Local energies of the spin-1 Ising sawtooth chain with a field along x

Each cell n ∈ ℤ has spins aₙ and bₙ of length 1 (ħ = 1), and

H = Σₙ [−aᶻₙbᶻₙ − bᶻₙaᶻₙ₊₁ + aᶻₙaᶻₙ₊₁ − 1.5 (aˣₙ + bˣₙ)].

Bound the ground-state energy per cell, e, by Barta's inequality with Jastrow functions.

Bounds are rounded outwards (lower ones down, upper ones and ⟨H⟩ up), but a fraction's decimal after ≈ is rounded to the nearest. Gaps come from the printed bounds.

No off-diagonal element in the z basis is positive. The ground state is then nonnegative, so for any ψ > 0, e is an average of the local energy Hψ/ψ per cell over configurations, and at least its minimum. For spins of length s and z component m, put ψ = φ Π √binomial(2s, s + m). A step from m to m ± 1 then contributes s ∓ m in place of a square root. A pattern lists the sites in the order a₁, b₁, a₂, … and repeats. In patterns, +, 0 and − are m = 1, 0 and −1.

For φ = 1 the local energy is −4 on ++, −2 on +0, 0 on +−, −3 on 0+ and −3.5 on ++00, and a search of all patterns finds nothing lower than −4.

For φ = Πₙ u^((aᶻₙ)²) v^((bᶻₙ)²), lowering aᶻₙ multiplies φ by u^(−2aᶻₙ + 1); lowering bᶻₙ, by v^(−2bᶻₙ + 1) (with the values before the move).

pattern | local energy | at u = 18/13, v = 20/17
++ | −1 − 1.5(u⁻¹ + v⁻¹) | −3.3583
+0 | 1 − 1.5(u⁻¹ + v) | −1.8480
+− | 3 − 1.5(u⁻¹ + v⁻¹) | 0.6417
0+ | −1.5(v⁻¹ + u) | −3.3519
00 | −1.5(v + u) | −3.8416
++0+ | −1 − 0.75(u⁻¹ + u) − 1.5v⁻¹ | −3.8551
+0−0 | −1 − 1.5(u⁻¹ + v) | −3.8480

Each piece of the local energy depends on at most three consecutive spins, so a configuration is a path through overlapping words, and the lowest is a cycle. The table shows a few, including the lowest from a search of them all, the pattern ++0+, so e ≥ −3007/780 ≈ −3.8551.

For φ = Πₙ u^((aᶻₙ)²) v^(aᶻₙbᶻₙ + bᶻₙaᶻₙ₊₁) w^((bᶻₙ)²), lowering aᶻₙ multiplies φ by u^(−2aᶻₙ + 1) v^(−bᶻₙ₋₁ − bᶻₙ); lowering bᶻₙ, by v^(−aᶻₙ − aᶻₙ₊₁) w^(−2bᶻₙ + 1).

pattern | local energy | at u = 19/14, v = 11/9, w = 25/24
++ | −1 − 1.5(u⁻¹v⁻² + v⁻²w⁻¹) | −2.7039
+0 | 1 − 1.5u⁻¹ − 0.75(v⁻²w + v²w) | −1.7953
+− | 3 − 1.5(u⁻¹v² + v²w⁻¹) | −0.8022
0+ | −1.5w⁻¹ − 0.75(uv⁻² + uv²) | −3.6419
++0+ | −1 − 0.75u⁻¹v⁻² − 1.5v⁻¹w⁻¹ − 0.375(uv⁻² + uv²) | −3.6491
++−+ | −1 − 0.75(u⁻¹v⁻² + u⁻¹v²) − 1.5w⁻¹ | −3.6355
+0−0 | −1 − 1.5(u⁻¹ + w) | −3.6678

With words of three spins, the search finds no cycle below the pattern +0−0, so e ≥ −1115/304 ≈ −3.6678.

For φ = Πₙ u^((aᶻₙ)²) v^(aᶻₙbᶻₙ + bᶻₙaᶻₙ₊₁) w^(aᶻₙaᶻₙ₊₁) t^((bᶻₙ)²), lowering aᶻₙ multiplies φ by u^(−2aᶻₙ + 1) v^(−bᶻₙ₋₁ − bᶻₙ) w^(−aᶻₙ₋₁ − aᶻₙ₊₁); lowering bᶻₙ, by v^(−aᶻₙ − aᶻₙ₊₁) t^(−2bᶻₙ + 1).

pattern | local energy | at u = 8/7, v = 9/7, w = 3/4, t = 15/14
++ | −1 − 1.5(u⁻¹v⁻²w⁻² + v⁻²t⁻¹) | −3.2584
+0 | 1 − 1.5u⁻¹w⁻² − 0.75(v⁻²t + v²t) | −3.1478
+− | 3 − 1.5(u⁻¹v²w⁻² + v²t⁻¹) | −3.1714
0+ | −1.5t⁻¹ − 0.75(uv⁻² + uv²) | −3.3354
++0+ | −1 − 0.75u⁻¹v⁻² − 1.5v⁻¹t⁻¹ − 0.375(uv⁻²w⁻² + uv²w²) | −3.3453
+000 | −0.75(u⁻¹ + v⁻¹t + vt) − 0.375(uw⁻² + uw²) | −3.3174
+0−0 | −1 − 1.5(u⁻¹w² + t) | −3.3454
+−0− | 1 − 0.75u⁻¹v² − 1.5vt⁻¹ − 0.375(uv⁻²w² + uv²w⁻²) | −3.2901
+0−−0−−0 | −1 − 0.75(u⁻¹v⁻¹w + v⁻¹t⁻¹ + t) − 0.375u⁻¹w² − 0.1875(uv⁻²w⁻² + uv²w²) | −3.3451

With words of five spins, the search finds no cycle below the pattern +0−0, so e ≥ −5995/1792 ≈ −3.3454.

A matrix-product state of bond dimension 16 gives e ≤ −3.223. Each row below optimizes one factor for every product of z components of its type and of even degree. Distances count places in the order above. The factors printed above were simplified, so a row of the same type can do better. A gap is the distance to −3.223 as a fraction of |e| ≈ 3.223.

products | factors | e ≥ | gap | some lowest patterns | ⟨H⟩ in ψ | time
one site | 2 | −3.852 | 20% | 00, ++0+, +0−0 | −2.902 | 0.01 s
pairs, distance ≤ 1 | 4 | −3.656 | 13% | 0+, ++0+, ++−+ | −3.085 | 0.01 s
pairs, distance ≤ 2 | 6 | −3.333 | 3.4% | +−, +000, +0−0 | −3.2155 | 0.04 s
pairs, distance ≤ 3 | 8 | −3.311 | 2.7% | ++0+, +0−0, 0−−− | −3.2193 | 0.07 s
pairs, distance ≤ 4 | 10 | −3.279 | 1.7% | ++0+, +0−0, 0−−− | not computed | 0.6 s
degree ≤ 4, distance ≤ 1 | 6 | −3.644 | 13% | 0+, 00, ++0+ | −3.082 | 0.02 s
degree ≤ 4, distance ≤ 2 | 16 | −3.306 | 2.6% | +0, +−, 0+ | −3.2168 | 0.09 s

So local energies and that state give −3.279 ≤ e ≤ −3.223. The lower bound comes from the optimized factors of the row “pairs, distance ≤ 4”, by a separate certificate that is not printed. For comparison, locally translation-invariant density matrices on four spins give e ≥ −3.264 (0.08 s), a gap of 0.041, which is 1.4 times narrower than the 0.056 of local energies. Altogether, with those density matrices, −3.264 ≤ e ≤ −3.223.